Ground state of 16 particles with the Yukawa repulsion exp(−r)/r on an oblate spheroid

16 identical classical particles lie on the spheroid ρ² + (z/0.25)² = 1 (ρ is the distance from the z axis). Each of the 120 pairs adds v = exp(−r)/r, with r the straight-line distance. Enclose the lowest energy E₀ over all configurations.

Bounds are rounded outwards (lower ones down, upper ones up). Gaps come from the printed bounds.

The tangent in r² at r = 1.46 gives v ≥ 0.35471 − 0.091787r² (rounded outwards). All points lie in a ball of squared radius 1, so Σ_pairs r² ≤ 256, and E₀ ≥ 19.0. A regular 16-gon at ρ = 1 has the distances 0.39, 0.765, 1.111, 1.414, 1.663, 1.848, 1.962, 2. Unrounded, they give v = 1.735, 0.6078, 0.2963, 0.1719, 0.1140, 0.08529, 0.07170, 0.06767, so E₀ ≤ 49.86.

The best of 600 numerical descents (point group Cs), with its particles grouped by place on the meridian, and with distances and energies from the unrounded positions:
particles | ρ | z | azimuths φ (°) | nearest r | Σv within
1 | 0.256 | 0.242 | 125 | 0.703 | 0
13 | 1 | −0.003 to 0.01 | 0 28 56 84 111 139 166 194 222 250 278 305 332 | 0.47 to 0.48 | 28.460
2 | 0.374 | −0.232 | 15 235 | 0.684 | 0.703
Pairs between rows add 4.715 (1 with 2), 1.409 (1 with 3), 9.894 (2 with 3). The total, verified and rounded up, gives E₀ ≤ 45.19.

Let K(x, x′) = Σ_m K_m(s, s′) cos m(φ − φ′), s being the place on the meridian. If each K_m is a positive semidefinite form in a few functions of s, then Σ_ij K, with i = j included, is a sum of squares. Subtracting it and sharing the one-body terms among the pairs gives E₀ ≥ 120 min [v − 2K(x, x′) + W(x) + W(x′)] with W = −K(x, x)/15. With functions adapted to the trial configuration above, a semidefinite program picks K at sampled positions, and the minimum is then bounded rigorously on small cells that cover all positions. Its dual, the relaxed optimum, is a pair distribution that no configuration need have. The table gives its (uncertified) particle count and mean z in zones cut midway between the rows above. Gaps are relative to 16a|v′(a)| = 30.8, with a = 0.476 the median nearest distance.
functions for m = 0, 1, … | relaxed optimum | lower bound | gap | seconds
4 1 1 1 | 0.01 at 0.23, 15.98 at ≈0, 0.01 at −0.23 | 34.4 | 35% | 5.1
4 3 1 1 1 1 1 | 1.18 at 0.23, 13.61 at ≈0, 1.21 at −0.24 | 42.39 | 9.1% | 8.1
6 5 3 3 2 1 1 1 1 | 1.45 at 0.23, 13.07 at ≈0, 1.48 at −0.23 | 44.50 | 2.2% | 9.6
9 7 6 5 4 3 3 2 1 1 1 1 | 1.69 at 0.23, 12.61 at ≈0, 1.7 at −0.23 | 45.06 | 0.42% | 14
12 10 9 8 7 6 5 5 4 3 3 2 1 1 1 1 | 1.69 at 0.23, 12.62 at ≈0, 1.69 at −0.23 | 45.07 | 0.39% | 22

A harmonic costs nothing on a thin ring where its own sum vanishes. On the trial's largest row, the unrounded angles give Σ_ij cos m(φ − φ′) = 2×10⁻⁵, 0.01, 0.01, 9×10⁻⁵, 0.0002, 4×10⁻⁵, 5×10⁻⁵, 0.001, 0.001, 0.06, 0.29, 0.002, 167.95, 0.01 for m = 1 to 14. Of the best kernel's gap of 0.12 (with shares from unrounded values), 42% is the trial's Σ_ij K, led by m = 0 (21%), m = 3 (11%) and m = 1 (8%). Passing from sampled positions to whole cells loses 20%, and the rest is pairs above the minimum.

The number n of particles with |z| < 0.25 cos(7π/32) ≈ 0.193 is 13 in the trial and 12.62 in the best kernel's relaxed optimum. Once n is fixed, pairs with two, one or no particles there can have separate minima. For n = 13 a new kernel gives 78 × 0.37883 + 39 × 0.37243 + 3 × 0.32704 ≥ 45.05. One more kernel is made for n = 0 to 12 together and one for n = 14 to 16 together (28 s in all), and each n takes the best bound from any kernel, the earlier ones included:
n | E, at least
0 to 10 | 45.89
11 | 45.52
12 | 45.17
13 | 45.07
14 | 45.31
15 | 45.79
16 | 46.27
Bounds above 45.19 rule out all but n = 12 and 13 for a ground state. In all, 45.07 ≤ E₀ ≤ 45.19, a gap of 0.39% against the tangent's 85%.